An electron in a nanocrystal of tetrahedral symmetry with 12 facets

In nm, the crystal is cut out by 2x + y + z ≤ 7, with its images under permutations of x, y and z and changes of two signs. Bound the lowest eigenvalue λ of the continuum −∇² with hard walls, and the confinement energy 38.1λ/m meV for an effective mass of m = 0.1 electron masses.

Bounds are rounded outwards (lower ones down, upper ones up). Gaps, percentages and energies in meV come from the printed bounds.

facet | copies | corners | area | distance from (0, 0, 0) | copies×area/distance
2x + y + z = 7 | 12 | (7/2, 7/2, −7/2), (7/4, 7/4, 7/4), (7/2, −7/2, 7/2) | 49√6/8 | 7√6/6 | 63

The volume is 343/2, and a ball of that volume has a lower level (Faber–Krahn), so λ ≥ 0.8308. A trial state that is constant on scaled copies of the surface gives λ ≤ π²Σ(area/distance)/(3×volume) ≈ π²×63.000/(3×171.50), at most 1.209.

The section at height z or −z has the area S = 98/3 − 4z²/3 for 0 ≤ z ≤ 7/4 and 49/3 + 56z/3 − 20z²/3 for 7/4 ≤ z ≤ 7/2. By Faber–Krahn in the plane it costs at least V = (2.4048255…)²π/S, so the lowest level of −f″ + Vf is a lower bound. With each slab's least V, integrate −f″ + Vf = 0.801f downwards from f(7/2) = 0:

down to z | largest S | V ≥ | −f′/f
3.4 | 2.733 | 6.64 | 10.2
3.2 | 7.800 | 2.32 | 3.50
3 | 12.33 | 1.47 | 2.14
2.8 | 16.33 | 1.11 | 1.55
2.6 | 19.80 | 0.917 | 1.20
2.4 | 22.73 | 0.799 | 0.967
2.2 | 25.13 | 0.722 | 0.797
2 | 27.00 | 0.672 | 0.665
1.8 | 28.33 | 0.641 | 0.558
1.6 | 29.25 | 0.621 | 0.470
1.4 | 30.05 | 0.604 | 0.393
1.2 | 30.75 | 0.590 | 0.325
1 | 31.33 | 0.579 | 0.263
0.8 | 31.81 | 0.571 | 0.206
0.6 | 32.19 | 0.564 | 0.153
0.4 | 32.45 | 0.559 | 0.101
0.2 | 32.61 | 0.557 | 0.051
0 | 32.67 | 0.556 | 0.0017

With no node and f still growing at the middle, λ ≥ 0.801. Among states even under x ↔ y and x ↔ −y, Liu's Crouzeix–Raviart bound (6164 faces) puts the first two levels above 0.887 and 1.61. Given the second, Lehmann–Goerisch turns each Ritz upper bound into a lower one, here with polynomials on 24 tetrahedra:

degree | functions | lower | upper | gap/upper | time
2 | 28 | 0.88 | 1.02 | 14% | 10 ms
3 | 99 | 0.9609 | 0.9660 | 0.53% | 20 ms
4 | 240 | 0.96363 | 0.96431 | 0.071% | 40 ms
6 | 828 | 0.96403 | 0.96415 | 0.012% | 0.2 s

With 0.96403 ≤ λ ≤ 0.96415, the energy is 367.295 to 367.342 meV, of which Faber–Krahn proves 86% and the slices 83%. The lowest level that is odd under x ↔ y lies in [1.8814, 1.8868], by the same method, so it is 349.4 to 351.6 meV higher.